Delsarte–Yudin and Cohn–Woo three-point bounds for 12 axes on ℝP² with the Yukawa repulsion exp(−2r)/r

N = 12 undirected axes in ℝ³ act as classical particles. Two at an angle θ have the distance r = sin θ. The energy E sums exp(−2r)/r over all 66 pairs, and E₀ is its minimum.

Bounds are rounded outwards (lower ones down, upper ones up). The percentages that pairs and triples leave or close come from the printed bounds, and shares of the slack are rounded so that they add up.

Write exp(−2r)/r as f(t), with t = cos²θ. The zonal polynomials of ℝP² are P₁ = (3t − 1)/2, P₂ = (35t² − 30t + 3)/8, P₃ = (231t³ − 315t² + 105t − 5)/16, P₄ = (6435t⁴ − 12012t³ + 6930t² − 1260t + 35)/128, … By the addition theorem, each structure factor S_k = 1 + (1/6) Σ_pairs P_k(t) is a sum of squares. For h = Σ c_k P_k,
E = 72 c₀ − 6 h(1) + Σ_pairs (f − h) + 6 Σ_(k≥1) c_k S_k,
so E₀ ≥ 72 c₀ − 6 h(1) if h ≤ f and c₁, c₂, … ≥ 0.

Where should h touch f? The uniform moments are ⟨t^j⟩ = 1/3, 1/5, 1/7, 1/9, … If S₁ to S_m vanished, a particle's 11 partners would have Σ t^j = 12⟨t^j⟩ − 1 = 3, 7/5, 5/7, 1/3, … up to j = m. Rule m, the Gauss or Radau quadrature for these sums, puts w partners at each root t of a polynomial. As f's derivatives are nonnegative, its Hermite interpolant there is an h ≤ f. Each has c_k ≥ 0, and proves E₀ ≥ 6 Σ w f. The last column is the rule's own 1 + Σ w P_(m+1)(t), which no real configuration can make negative. All entries are calculated from the unrounded t and w.
m | polynomial | t (w) | f(t) | lower bound | S_(m+1)
1 | 11t − 3 | 3/11 (11) | 0.2130 | 14.05 | −2.5
2 | t(15t − 7) | 0 (4.57), 7/15 (6.43) | 0.1353, 0.3178 | 15.970 | −0.88
3 | 35t² − 20t + 1 | 0.055 (5.81), 0.516 (5.19) | 0.1473, 0.3576 | 16.269 | 1.8
At m = 4, the rule has a root outside (0, 1). Rule 3 has S₅ = 3.0, S₆ = −1.5, S₇ = 1.4, S₈ = 1.1, S₉ = 2.1. Imposing S_k ≥ 0 up to k = 16 gives 16.2953.

For an explicit h of degree 3, round the nodes to 0.1, 0.1, 0.5, 0.5 (doubled where h is tangent). Calculated unrounded and shown to 5 decimals, f's divided differences are
order 0: 0.15807, 0.15807, 0.34382, 0.34382
order 1: 0.25444, 0.46436, 0.83005
order 2: 0.52479, 0.91423
order 3: 0.97361
h = 0.15807 + 0.25444(t − 0.1) + 0.52479(t − 0.1)² + 0.97361(t − 0.1)²(t − 0.5)
= 0.13301 + 0.25658t − 0.15674t² + 0.97361t³
= 0.32628 + 0.54511 P₁ + 0.26764 P₂ + 0.06744 P₃.
Here f − h = (t − 0.1)²(t − 0.5)² f⁽⁴⁾(ξ)/24 ≥ 0, h(1) = 1.2065 and E₀ ≥ 16.25.

Could real particles follow rule 3? Call its shells A, B. The polynomials ℓ_a = Σ ℓ_ak P_k that are 1 on shell a and 0 on the others are 0.3966 − 1.4471 P₁, 0.6034 + 1.4471 P₁. Sums of their products would be uniform averages, so a pair in shell c, at t, would carry 12 Σ ℓ_ak ℓ_bk P_k(t)/n_k − ℓ_a(1)δ_bc − ℓ_b(1)δ_ac triangles with the other sides a and b, where n_k = 1, 5 counts harmonics. The table uses the unrounded t and ℓ.
ab on c | Gram determinant (best signs) | count
AA on A | 0.86 | 1.893
AB on A | 0.453 | 2.917
BB on A | 0.155 | 2.273
AA on B | 0.453 | 3.265
AB on B | 0.155 | 2.545
BB on B | 0.193 | 1.645
The counts aren't all integers.

For three distinct particles x, y, z let u = x·y, v = x·z, p = y·z − uv and q = (1 − u²)(1 − v²). The zonal polynomials of the azimuths about x become Q₀ = 1, Q₁ = p, Q₂ = 2p² − q, Q₃ = 4p³ − 3pq, Q₄ = 8p⁴ − 8p²q + q², Q₅ = 16p⁵ − 20p³q + 5pq², … Averaged over triples, for i, j of the parity of k, M_k[i, j] = 10⟨u^i v^j Q_k⟩ + ⟨u^(i+j) (1 − u²)^k⟩ is positive semidefinite, by the same addition theorem, and the Gram determinant requires q ≥ p². A semidefinite program adds this up to total degree D, and interval arithmetic verifies its bound.
D | moments | nearest shells t (w) with w > 0.06, uncertified | lower bound | seconds
12 | 33 | 0.01 (2.2), 0.05 (1.8), 0.16 (2.1), 0.53 (4.9) | no gain | 0.8
16 | 63 | 0.005 (2.6), 0.09 (2.9), 0.28 (0.8), 0.5 (3.1), 0.58 (1.6) | 16.3275 | 0.99
20 | 107 | …, 0.04 (2.1), 0.19 (1.7), 0.36 (1.1), 0.54 (3.8), 0.62 (0.2) | 16.3422 | 5.1
24 | 168 | …, 0.03 (2.7), 0.14 (1.5), 0.31 (1.4), 0.5 (2), 0.57 (2.3) | 16.3504 | 44

The best of 1000 numerical descents has, numerically, the point group D4h and 3 kinds of site (4 + 4 + 4). Its pairs lie at t = 8×10⁻⁶ (×8), 0.012 (×4), 0.019 (×4), 0.032 (×4), 0.083 (×8), 0.246 (×8), 0.258 (×2), 0.420 (×8), 0.524 (×2), 0.552 (×8), 0.569 (×4), 0.572 (×4), 0.607 (×2), where f = 0.1353, 0.1378, 0.1393, 0.1421, 0.1539, 0.2026, 0.2074, 0.2865, 0.3644, 0.3913, 0.4093, 0.4133, 0.4549 (at the unrounded t). Its verified energy gives 16.3504 ≤ E₀ ≤ 16.3781. Pairs alone leave 0.51% of the upper bound. Triples close 0% of that at D = 12, 38.9% at D = 16, 56.6% at D = 20 and 66.5% at D = 24, leaving 0.17%.

At D = 20 the gain over pairs (uncertified) falls to 55% without M₁, 47% without M₂, 66% without M₃, 71% without M₄ and 83% without M₅. It stays above 95% without any one of q ≥ p² and M₀. These tests don't cover the other constraints. At D = 24, S₁ to S₇ are 0.00047, 0.0025, 0.013, 2.2, 1.5, 0.50, 0.38 in the relaxed optimum and 2.3×10⁻⁵, 0.0088, 0.025, 2.2, 1.4, 0.71, 0.36 in the trial. On the trial, the certificate's slack comes from M₄ (24%), M₆ (18%), penalized triangles (15%), M₃ (12%), M₂ (10%), M₅ (9%) and smaller terms (12%). No pair's slack can exceed the gap, so interval bounds on it show that a ground state has every r ≥ 0.33.